Density-matrix bounds for maleic anhydride (C₄H₂O₃) as the C1–O1 bond stretches, (8e, 8o)

The model geometry is planar C2v, with these bond lengths in Å: C1–O1, C4–O2 1.19; C1–C2, C3–C4 1.49; C1–O3, C4–O3 1.37; C2–C3 1.33; C2–H1, C3–H2 1.07. Angles: O3–C1–C2 107°, O1–C1–C2 130°, H1–C2–C1 122°. From there C1–O1 is set to r = 1.19, 1.4, 1.7, 2, 2.4 and 3 Å, the pieces moving rigidly. At each point H is the Coulomb Hamiltonian of 8 electrons in the 8 natural orbitals of a ¹A′ CASSCF/6-31G solution, with 21 inner orbitals (20 a′, 1 a″) kept full. This finite model is defined by its integrals in double precision, and its lower bounds say nothing about the continuum.

Orbitals at 1.19 Å (Cs labels; main atomic weights):
1 (a′): σ(C1–O1); O1 2p 64%, C1 2p 23%
2 (a″): π(C1–O1); O1 2p 52%, C1 2p 34%
3 (a″): π(C3–C4, C4–O2); O2 2p 42%, C4 2p 32%
4 (a″): π(C2–C3); C2 2p 32%, C3 2p 30%, O2 2p 22%
5 (a″): mixed π; C2 2p 27%, C3 2p 25%, O2 2p 15%
6 (a″): π*(C3–C4, C4–O2); C4 2p 43%, C3 2p 23%, O2 2p 19%
7 (a″): π*(C1–O1, C1–C2); C1 2p 48%, O1 2p 23%
8 (a′): σ*(C1–O1); C1 2s 26%, C1 2p 25%, O1 2p 24%, non-valence 11%

E(r) is H's lowest singlet eigenvalue, in millihartree (mEh) from −377.024 hartree. The correlation energy will mean its depth below the restricted Hartree–Fock solution of H that is reached from Φ, the closed-shell determinant of these orbitals with most weight in that state. How do the lower bounds hold up along this path, and do MP2 or coupled cluster fall below them?

Energy bounds are rounded outwards (lower ones down, upper ones up), and MP2, CCSD and CCSD(T) energies towards E. The bounds' gaps, and the percentages that follow, come from the printed numbers.

⟨H⟩ is linear in the one- and two-electron density matrices (the moments), so its minimum under conditions that every state obeys is a lower bound, here certified in interval arithmetic. The minimizing moments are called the optimum. With annihilators a, occupations n = a†a and their total N, ⟨B†B⟩ ≥ 0 for any linear combination B of monomials aa (D), a†a† (Q) or a†a (G). For aaa (T1) or a†aa (T2), the three-electron terms cancel in ⟨B†B + BB†⟩ ≥ 0. The moments are spin-invariant, and obey the sum rules ⟨X(N − 8)⟩ = ⟨XS_z⟩ = 0 for X = 1 or a†a.

Full CI gives the trial state Ψ (¹A′), which is numerically exact, so the gaps below are the lower bounds' own slack.
r | natural occupations | weight of Φ | correlation energy | E ≤
1.19 Å | 1.98 1.94 1.93 1.89 0.12 0.06 0.06 0.02 | 0.88 | 142 | −142.107
1.4 Å | 1.96 1.93 1.91 1.86 0.15 0.08 0.06 0.04 | 0.84 | 169 | −118.415
1.7 Å | 1.93 1.90 1.89 1.75 0.26 0.11 0.09 0.06 | 0.76 | 202 | −31.934
2 Å | 1.93 1.90 1.75 1.50 0.50 0.25 0.10 0.06 | 0.60 | 200 | 33.73
2.4 Å | 1.93 1.90 1.44 1.17 0.83 0.56 0.10 0.06 | 0.36 | 196 | 70.535
3 Å | 1.93 1.90 1.15 1.04 0.97 0.85 0.10 0.06 | 0.22 | 203 | 80.930

Lower bounds, with each gap as a share of the correlation energy:
r | DQ | DQG | DQG+T1 | DQG+T1+T2
1.19 Å | −1046 (637%) | −148.18 (4.3%) | −143.773 (1.2%) | −142.299 (0.14%)
1.4 Å | −1371 (741%) | −128.41 (5.9%) | −121.66 (1.9%) | −119.051 (0.38%)
1.7 Å | −1478 (716%) | −49.51 (8.7%) | −38.34 (3.2%) | −33.923 (0.98%)
2 Å | −1460 (747%) | 12.5 (11%) | 25.65 (4.0%) | 30.86 (1.4%)
2.4 Å | −1400 (750%) | 52.15 (9.4%) | 65.12 (2.8%) | 68.977 (0.79%)
3 Å | −1331 (696%) | 68.21 (6.3%) | 77.77 (1.6%) | 80.350 (0.29%)
mean seconds | 0.4 | 0.6 | 1.4 | 9.9

Next is the DQG optimum, uncertified. An eigenvalue is the least value of a condition's mean square over B with coefficients of norm 1 (– if above −10⁻⁵).
r | DQG gap | largest difference from Ψ's occupations | T1 eigenvalue | T2 eigenvalue | gap closed by T1
1.19 Å | 6.073 | 0.014 | −0.011 | −0.018 | 73%
1.4 Å | 9.995 | 0.028 | −0.012 | −0.019 | 68%
1.7 Å | 17.576 | 0.034 | −0.018 | −0.028 | 64%
2 Å | 21.23 | 0.034 | −0.032 | −0.044 | 62%
2.4 Å | 18.385 | 0.074 | −0.048 | −0.074 | 71%
3 Å | 12.72 | 0.079 | −0.058 | −0.097 | 75%

At 1.19 Å, Ψ has the leading weights |22220000⟩ 0.875, |22202000⟩ 0.024, |22111100⟩ 0.022 (digits are occupations of that point's natural orbitals, in order). The DQG optimum violates T1, for example on orbitals 2 [π(C1–O1)], 5 [mixed π] and 7 [π*(C1–O1, C1–C2)]. For B = a₇↑a₅↑a₂↑ (braces are anticommutators), {B†, B} = n₂↑n₅↑n₇↑ + (1−n₂↑)(1−n₅↑)(1−n₇↑) = 1 − n₂↑ − n₅↑ − n₇↑ + n₂↑n₅↑ + n₂↑n₇↑ + n₅↑n₇↑ has the mean 0.002 in Ψ, but −0.002 in that optimum. Alone, this inequality gives E ≥ −148.15, closing 0.5% of the gap.

That optimum also violates T2, for example on orbitals 2 [π(C1–O1)], 6 [π*(C3–C4, C4–O2)] and 7 [π*(C1–O1, C1–C2)]. Take B₁ = a†₆↑a₇↑a₂↑ and B₂ = a†₆↓a₇↓a₂↑.
rounded mean of | Ψ | DQG
{B₁†, B₁} = n₂↑(1−n₆↑)n₇↑ + (1−n₂↑)n₆↑(1−n₇↑) = n₆↑ − n₂↑n₆↑ + n₂↑n₇↑ − n₆↑n₇↑ | 0.010 | 0.001
{B₂†, B₂} = n₂↑(1−n₆↓)n₇↓ + (1−n₂↑)n₆↓(1−n₇↓) | 0.011 | 0.001
{B₁†, B₂} = −[n₂↑ + (1−n₂↑)]a†₆↓a†₇↑a₇↓a₆↑ = −a†₆↓a†₇↑a₇↓a₆↑ | 0.001 | −0.005
In the last column the cross term's size exceeds the Cauchy–Schwarz limit √(0.001×0.001) = 0.001. For B = B₁ + B₂, ⟨B†B + BB†⟩ = 0.001 + 0.001 − 2×0.005 = −0.008, against 0.023 in Ψ. Alone, this 2×2 block gives E ≥ −148.15, closing 0.5% of the gap.

At 2 Å, where the DQG gap is largest in mEh, Ψ has the leading weights |22220000⟩ 0.604, |22202000⟩ 0.150, |22111100⟩ 0.061. The DQG optimum violates T1, for example on orbitals 3 [σ(C1–O1)], 4 [π(C1–O1)] and 6 [σ*(C1–O1)]. For B = a₆↑a₄↑a₃↑, {B†, B} = n₃↑n₄↑n₆↑ + (1−n₃↑)(1−n₄↑)(1−n₆↑) = 1 − n₃↑ − n₄↑ − n₆↑ + n₃↑n₄↑ + n₃↑n₆↑ + n₄↑n₆↑ has the mean 0.001 in Ψ, but −0.011 in that optimum. Alone, this inequality gives E ≥ 12.9, closing 1.9% of the gap.

That optimum also violates T2, for example on orbitals 3 [σ(C1–O1)], 5 [π*(C1–O1)] and 6 [σ*(C1–O1)]. For B = a†₅↓a₆↑a₃↑, {B†, B} = n₃↑(1−n₅↓)n₆↑ + (1−n₃↑)n₅↓(1−n₆↑) = n₅↓ − n₃↑n₅↓ + n₃↑n₆↑ − n₅↓n₆↑ has the mean 0.003 in Ψ, but −0.013 in that optimum. Alone, this inequality gives E ≥ 12.9, closing 1.9% of the gap.

At 3 Å, Ψ has the leading weights |22220000⟩ 0.216, |22111100⟩ 0.212, |22202000⟩ 0.194. The DQG optimum violates T2, for example on orbitals 3 [σ(C1–O1)], 4 [π(C1–O1)], 5 [π*(C1–O1)] and 6 [σ*(C1–O1)]. Take B₁ = a†₄↓a₅↑a₃↑ and B₂ = a†₃↓a₆↑a₃↑.
rounded mean of | Ψ | DQG
{B₁†, B₁} = n₃↑(1−n₄↓)n₅↑ + (1−n₃↑)n₄↓(1−n₅↑) = n₄↓ − n₃↑n₄↓ + n₃↑n₅↑ − n₄↓n₅↑ | 0.370 | 0.460
{B₂†, B₂} = n₃↑(1−n₃↓)n₆↑ + (1−n₃↑)n₃↓(1−n₆↑) | 0.158 | 0.028
{B₁†, B₂} = −[n₃↑ + (1−n₃↑)]a†₃↓a†₅↑a₆↑a₄↓ = −a†₃↓a†₅↑a₆↑a₄↓ | −0.236 | −0.186
In the last column the cross term's size exceeds the Cauchy–Schwarz limit √(0.460×0.028) = 0.113. For B = B₁ + 2B₂, ⟨B†B + BB†⟩ = 0.460 + 4×0.028 − 4×0.186 = −0.172, against 0.058 in Ψ. Alone, this 2×2 block, the better of two tried, gives E ≥ 68.51, closing 2.4% of the gap.

MP2, CCSD (iterated from the CISD amplitudes) and CCSD(T) are floating-point values for the same H, on the restricted Hartree–Fock solution that Φ relaxes to. A value below a lower bound is marked with the first rung that shows it. A – means that the method was not run, the reference being too poor, or did not converge. A ? means that the printed bounds do not decide. Unmarked values lie above E.
r | HOMO–LUMO gap (hartree) | MP2 | CCSD | CCSD(T)
1.19 Å | 0.51 | −99.8 | −141.06 | −141.68
1.4 Å | 0.47 | −72.2 | −115.7 | −117.35
1.7 Å | 0.40 | 54.6 | −21.0 | −32.94 ?
2 Å | 0.41 | 175.2 | 53.2 | 24.0 < DQG+T1
2.4 Å | 0.42 | 221.5 | 85.1 | 63.3 < DQG+T1
3 Å | 0.40 | 242.3 | – | –
CCSD(T) is below this H's exact energy at 2 Å and 2.4 Å, at 2 Å by at least 30.86 − 24.0 = 6.86 mEh (3.4% of the correlation energy).

One point's lower bound and another's upper bound enclose E(3 Å) − E(1.19 Å), which the trial energies put at 223.037.
conditions | at least | at most | width over that
DQG | 68.21 − (−142.107) = 210.317 | 80.930 − (−148.18) = 229.11 | 8.4%
DQG+T1 | 77.77 − (−142.107) = 219.877 | 80.930 − (−143.773) = 224.703 | 2.2%
DQG+T1+T2 | 80.350 − (−142.107) = 222.457 | 80.930 − (−142.299) = 223.229 | 0.35%
DQG proves that 1.19 Å is the lowest of these points in this orbital space, whereas DQ cannot rule out 1.4 Å, 1.7 Å, 2 Å, 2.4 Å or 3 Å.